A donor with mass ratio 5 in a magnetic field of 8, m = −1, odd in z: a lower bound from the local energy, built term by term

An electron moves at distance r from a charge 1 fixed at the origin, and at distance ρ from the z axis. Its mass is 5 along z and 1 across, so throughout, the z terms of ∇² and of products of gradients are divided by 5. A magnetic field of strength 8 is parallel to z. In the symmetric gauge, and with spin left out, it adds 8²/8 times the squared distance from the axis, and 8/2 times the angular momentum about it. E is the lowest level with angular momentum −1 about the z axis that is odd in z. In the crystal's effective atomic units
  H = −∇²/2 + V, with V = −1/r − 4 + 8ρ².
A large variational calculation gives E ≈ 3.26491 (computed), and the continuum for this symmetry starts at 4. The task is to prove a lower bound without a basis set.

The configurations are 0 ≤ ρ ≤ r. The lowest state is unique and has no nodes beyond those that its symmetry forces, so it is χ times a function of r and ρ, where χ = (x − iy)z. As ∇²χ = 0, ∇²(χf) = χΔf, where Δf = ∇²f + 2∇χ·∇f/χ. Then
  |∇r|² = 1/5 + 4ρ²/(5r²), |∇ρ|² = 1, ∇r·∇ρ = ρ/r, Δr = 22/(5r) − 4ρ²/(5r³), Δρ = 3/ρ.

The local energy of φ = χ exp(−S) is
  W = Hφ/φ = V + ΔS/2 − |∇S|²/2.
For any state ψ of this form, integration by parts gives ⟨ψ|H − W|ψ⟩ = ∫|∇ψ − ψ∇φ/φ|²/2 ≥ 0, so E ≥ inf W (Barta's inequality). Here S must be finite inside the region. It may have cusps, but no kink across a surface, which would add a delta function to W. W is concave in the coefficients of S, so optimizing them is a convex problem with one constraint for each configuration, and only a few constraints are active. Adding a multiple of f to S changes W at the rate Δf/2 − ∇S·∇f. It can raise the best bound by at most its coefficient times the sum of these rates, weighted by the active constraints' Lagrange multipliers. Limits are for ε → 0⁺. Where W diverges, the constraint is that its leading coefficient is not negative, and the rates are those of that coefficient. The rates use the printed coefficients. Multipliers and optimized values are only computed. The multipliers add up to 1, apart from those where W diverges, and negligible ones are left out. “Proved” means that W ≥ the bound, with its denominators cleared, was verified rigorously for all configurations by Bernstein subdivision. Proved bounds are rounded down, and the gaps and their percentages come from the bounds and E as printed.

Start with S = αr, for which
  W = (11α − 5)/(5r) − 2αρ²/(5r³) − α²/10 − 4 − 2α²ρ²/(5r²) + 8ρ².
With α = 0.6, E ≥ −4.1 is proved, which leaves a gap of 7.4 to the computed E.
At the optimum, the active constraints are:
  (1) r = 1/ε, ρ = 0 (far away, along the axis): W → −α²/10 − 4, multiplier 1
  (2) r = ε, ρ = ε (at the origin, perpendicular to the axis): εW → 9α/5 − 1, multiplier 0.062

Each new term comes from a scan of simple ones, with constants sized from the variational wave function. Every candidate in turn is added, with all the coefficients roughly optimized, and one is picked by how much of the gap it closes, with a penalty for a long Δf. The other candidates shown are sampled afterwards, favouring those that gain, but leaving out any that beat it or nearly tie. Pairs of the candidates shown are tried too, though some may be skipped. A pair is kept only if it looks clearly better than those tried that include the term picked and have no tiny coefficient. The search also tries dropping a term that it added earlier, or changing any constant in it. These tries are reported only when they are adopted.

Round 1. About 70 candidates are tried for a term βf, including these:
  f = ρ⁴/r², Δf = 24ρ²/r² − 118ρ⁴/(5r⁴) + 32ρ⁶/(5r⁶).
  f = ln(2 + ρ), Δf = 3/(ρ(2 + ρ)) − 1/(2 + ρ)². It makes εW → 3β/4 at r = 1 + ε, ρ = ε, so β ≥ 0.
  f = ρ², Δf = 8.
  f = ρ²/(2 + ρ), Δf = 8/(2 + ρ) − 7ρ/(2 + ρ)² + 2ρ²/(2 + ρ)³.
With all the coefficients optimized again:
  f | rates at (1), (2) | weighted sum | best β | bound
  ρ⁴/r² | 0, 0 | 0 | no gain (meaning under about 1% of what is left to gain)
  ln(2 + ρ) | +∞, 0.75 | +∞ | 3.6 | 0.8
  ρ² | 4, 0 | 4 | 1.8 | 2.4
  ρ²/(2 + ρ) | 2, 0 | 2 | 5.3 | 1.8
Keep ρ², so that S = αr + βρ².
With β = 1.8 and α = 0.6, E ≥ 2.36 is proved, which leaves a gap of 0.90.
At the optimum, the active constraints are:
  (1) r = 0.67, ρ = 0.67 (perpendicular to the axis): multiplier 1
  (2) r = ε, ρ = ε (at the origin, perpendicular to the axis): εW → 9α/5 − 1, multiplier 0.17
Constraint (1) lies on r = ρ, where
  W = (9α − 5)/(5ρ) + 4β − 4 + 8ρ² − (α + 2βρ)²/2.

Round 2. About 60 candidates are tried for a term γf, including these:
  f = ρ²/(0.5 + r²), Δf = 8/(0.5 + r²) − 86ρ²/(5(0.5 + r²)²) + 8r²ρ²/(5(0.5 + r²)³) + 32ρ⁴/(5(0.5 + r²)³).
  f = ρ²/(r(3 + r)), Δf = 8/(r(3 + r)) − 8ρ²/(r³(3 + r)) + 12ρ⁴/(5r⁵(3 + r)) − 8ρ²/(r²(3 + r)²) + 12ρ⁴/(5r⁴(3 + r)²) + 2ρ²/(5r(3 + r)³) + 8ρ⁴/(5r³(3 + r)³).
  f = ρ²/(1 + r²), Δf = 8/(1 + r²) − 86ρ²/(5(1 + r²)²) + 8r²ρ²/(5(1 + r²)³) + 32ρ⁴/(5(1 + r²)³).
  f = ln(1 + r² − ρ²), Δf = 2(3 + r² − ρ²)/(5(1 + r² − ρ²)²).
  f = ρ³/r², Δf = 15ρ/r² − 98ρ³/(5r⁴) + 32ρ⁵/(5r⁶).
With all the coefficients optimized again:
  f | rates at (1), (2) | weighted sum | best γ | bound
  ρ²/(0.5 + r²) | −1.4, 0 | −1.4 | −0.40 | 2.72
  ρ²/(r(3 + r)) | −0.38, 0.4 | −0.31 | −0.77 | 2.56
  ρ²/(1 + r²) | −0.74, 0 | −0.74 | −0.83 | 2.74
  ln(1 + r² − ρ²) | 0.6, 0 | 0.6 | 1.3 | 3.13
  ρ³/r² | −1.7, 0.9 | −1.5 | −0.58 | 2.89
Keep ln(1 + r² − ρ²), so that S = αr + βρ² + γ ln(1 + r² − ρ²).
With γ = 1.3, β = 1.8 and α = 0.56, E ≥ 3.122 is proved, which leaves a gap of 0.14.
At the optimum, the active constraints are:
  (1) r = 1.03, ρ = 0.79 (at 50° to the axis): multiplier 0.78
  (2) r = 2.4, ρ = 0 (along the axis): multiplier 0.22
  (3) r = ε, ρ = ε (at the origin, perpendicular to the axis): εW → 9α/5 − 1, multiplier 0.27
Constraint (2) lies on ρ = 0, where
  W = (11α − 5)/(5r) + 4β − 4 + 3γ/(5(1 + r²)) − 2γr²/(5(1 + r²)²) − (α + 2γr/(1 + r²))²/10.

Round 3. About 60 candidates are tried for a term δf, including these:
  f = ρ²/(3 + r)², Δf = 8/(3 + r)² − 84ρ²/(5r(3 + r)³) + 8ρ⁴/(5r³(3 + r)³) + 24ρ⁴/(5r²(3 + r)⁴) + 6ρ²/(5(3 + r)⁴).
  f = r²/(5 + r²), Δf = 2(115 + 19r² − 16ρ²)/(5 + r²)³.
  f = ρ²/(r(3 + r)).
  f = ρ⁶/r⁵, Δf = 48ρ⁴/r⁵ − 76ρ⁶/r⁷ + 28ρ⁸/r⁹.
  f = ρ³/(0.3 + r), Δf = 15ρ/(0.3 + r) − 52ρ³/(5r(0.3 + r)²) + 4ρ⁵/(5r³(0.3 + r)²) + 8ρ⁵/(5r²(0.3 + r)³) + 2ρ³/(5(0.3 + r)³).
With all the coefficients optimized again:
  f | rates at (1), (2), (3) | weighted sum | best δ | bound
  ρ²/(3 + r)² | −0.089, 0.14, 0 | −0.039 | −3.2 | 3.198
  r²/(5 + r²) | −0.20, 0.12, 0 | −0.13 | −1.1 | 3.177
  ρ²/(r(3 + r)) | −0.37, 0.31, 0.4 | −0.11 | −0.26 | 3.149
  ρ⁶/r⁵ | −0.27, 0, 0 | −0.21 | no gain
  ρ³/(0.3 + r) | −0.60, 0, 0 | −0.47 | −0.019 | 3.130
Keep ρ²/(3 + r)², so that S = αr + βρ² + γ ln(1 + r² − ρ²) + δρ²/(3 + r)².
With δ = −3, γ = 1.27, β = 1.95 and α = 0.576, E ≥ 3.195 is proved, which leaves a gap of 0.070.
At the optimum, the active constraints are:
  (1) r = 1.17, ρ = 0.92 (at 52° to the axis): multiplier 0.55
  (2) r = 1.3, ρ = 0 (along the axis): multiplier 0.33
  (3) r = 0.36, ρ = 0.36 (perpendicular to the axis): multiplier 0.12

Round 4. About 55 candidates are tried for a term ηf, including these:
  f = ρ, Δf = 3/ρ. It makes εW → 3η/2 at r = 1 + ε, ρ = ε, so η ≥ 0.
  f = ρ²/(2 + ρ).
  f = r²/(1 + r), Δf = 46/(5(1 + r)) − 26r/(5(1 + r)²) − 12ρ²/(5r(1 + r)²) + 2r²/(5(1 + r)³) + 8ρ²/(5(1 + r)³).
  f = ρ⁴/(r³(0.3 + r)), Δf = 24ρ²/(r³(0.3 + r)) − 174ρ⁴/(5r⁵(0.3 + r)) + 12ρ⁶/(r⁷(0.3 + r)) − 56ρ⁴/(5r⁴(0.3 + r)²) + 28ρ⁶/(5r⁶(0.3 + r)²) + 2ρ⁴/(5r³(0.3 + r)³) + 8ρ⁶/(5r⁵(0.3 + r)³).
With all the coefficients optimized again:
  f | rates at (1), (2), (3) | weighted sum | best η | bound
  ρ | −2.1, +∞, 2.4 | +∞ | 0.0081 | 3.205
  ρ²/(2 + ρ) | −0.98, 2, 0.97 | 0.24 | 0.13 | 3.207
  r²/(1 + r) | −1.11, 1.10, 1.86 | −0.024 | −0.13 | 3.200
  ρ⁴/(r³(0.3 + r)) | −1.2, 0, −3.9 | −1.1 | −0.019 | 3.213
Keep ρ⁴/(r³(0.3 + r)), so that S = αr + βρ² + γ ln(1 + r² − ρ²) + δρ²/(3 + r)² + ηρ⁴/(r³(0.3 + r)).
With η = −0.02, δ = −3.3, γ = 1.14, β = 1.96 and α = 0.59, E ≥ 3.211 is proved, which leaves a gap of 0.054.
At the optimum, the active constraints are:
  (1) r = 1.01, ρ = 0.66 (at 41° to the axis): multiplier 0.948
  (2) r = 0.4, ρ = 0.4 (perpendicular to the axis): multiplier 0.04
  (3) r = 2.9, ρ = 2.8 (at 75° to the axis): multiplier 0.009
  (4) r = 1.2, ρ = 0 (along the axis): multiplier 0.003

Round 5. About 50 candidates are tried for a term ζf, including these:
  f = ρ²/(1 + r)², Δf = 8/(1 + r)² − 84ρ²/(5r(1 + r)³) + 8ρ⁴/(5r³(1 + r)³) + 24ρ⁴/(5r²(1 + r)⁴) + 6ρ²/(5(1 + r)⁴).
  f = ρ. It makes εW → 3ζ/2 at r = 1 + ε, ρ = ε, so ζ ≥ 0.
  f = r²/(1 + r²), Δf = 2(23 + 19r² − 16ρ²)/(5(1 + r²)³).
  f = ρ³/(0.3 + r).
  f = ln(3 + r), Δf = 22/(5r(3 + r)) − 4ρ²/(5r³(3 + r)) − 1/(5(3 + r)²) − 4ρ²/(5r²(3 + r)²).
  f = ln(1 + r), Δf = 22/(5r(1 + r)) − 4ρ²/(5r³(1 + r)) − 1/(5(1 + r)²) − 4ρ²/(5r²(1 + r)²).
  f = ρ⁴/(r³(3 + r)), Δf = 24ρ²/(r³(3 + r)) − 174ρ⁴/(5r⁵(3 + r)) + 12ρ⁶/(r⁷(3 + r)) − 56ρ⁴/(5r⁴(3 + r)²) + 28ρ⁶/(5r⁶(3 + r)²) + 2ρ⁴/(5r³(3 + r)³) + 8ρ⁶/(5r⁵(3 + r)³).
With all the coefficients optimized again:
  f | rates at (1), (2), (3), (4) | weighted sum | best ζ | bound
  ρ²/(1 + r)² | −0.067, 0.49, −1.2, 0.83 | −0.052 | −0.13 | 3.217
  ρ | −0.45, 1.8, −11, +∞ | +∞ | no gain
  r²/(1 + r²) | −0.14, 1.9, −0.70, 0.56 | −0.061 | −0.50 | 3.223
  ρ³/(0.3 + r) | 0.64, 1.8, −56, 0 | 0.17 | no gain
  ln(3 + r) | −0.019, 0.71, −1.8, 0.35 | −0.0048 | −0.83 | 3.216
  ln(1 + r) | −0.072, 1.6, −2.7, 0.66 | −0.027 | −0.066 | 3.214
  ρ⁴/(r³(3 + r)) | 0.090, −0.30, −1.3, 0 | 0.062 | no gain
Keep r²/(1 + r²), so that S = αr + βρ² + γ ln(1 + r² − ρ²) + δρ²/(3 + r)² + ηρ⁴/(r³(0.3 + r)) + ζr²/(1 + r²).
With ζ = −0.5, η = −0.06, δ = −2.9, γ = 1.02, β = 1.842 and α = 1.061, E ≥ 3.221 is proved, which leaves a gap of 0.044.

So far, S = 1.061r + 1.842ρ² + 1.02 ln(1 + r² − ρ²) − 2.9ρ²/(3 + r)² − 0.06ρ⁴/(r³(0.3 + r)) − 0.5r²/(1 + r²)
gives E ≥ 3.221. The gap is 0.60% of the first one, and 6.0% of the binding energy. Optimized, all the terms give 3.223, and leaving out one that was added earlier would give:
  without ρ²: −4.0
  without ln(1 + r² − ρ²): 2.94
  without ρ²/(3 + r)²: 3.191
  without ρ⁴/(r³(0.3 + r)): 3.198

The search went further. Those steps are left out, as each gained little or was not proved, but they did lead to a better bound. The best one proved is E ≥ 3.228, which leaves a gap of 0.037, and comes from
  S = 0.906r + 1.83ρ² + 1.07 ln(1 + r² − ρ²) − 0.7ρ²/(3 + r)² − 0.036ρ⁴/(r³(0.3 + r)) − 0.4r²/(1 + r²) − 0.09ρ²/r.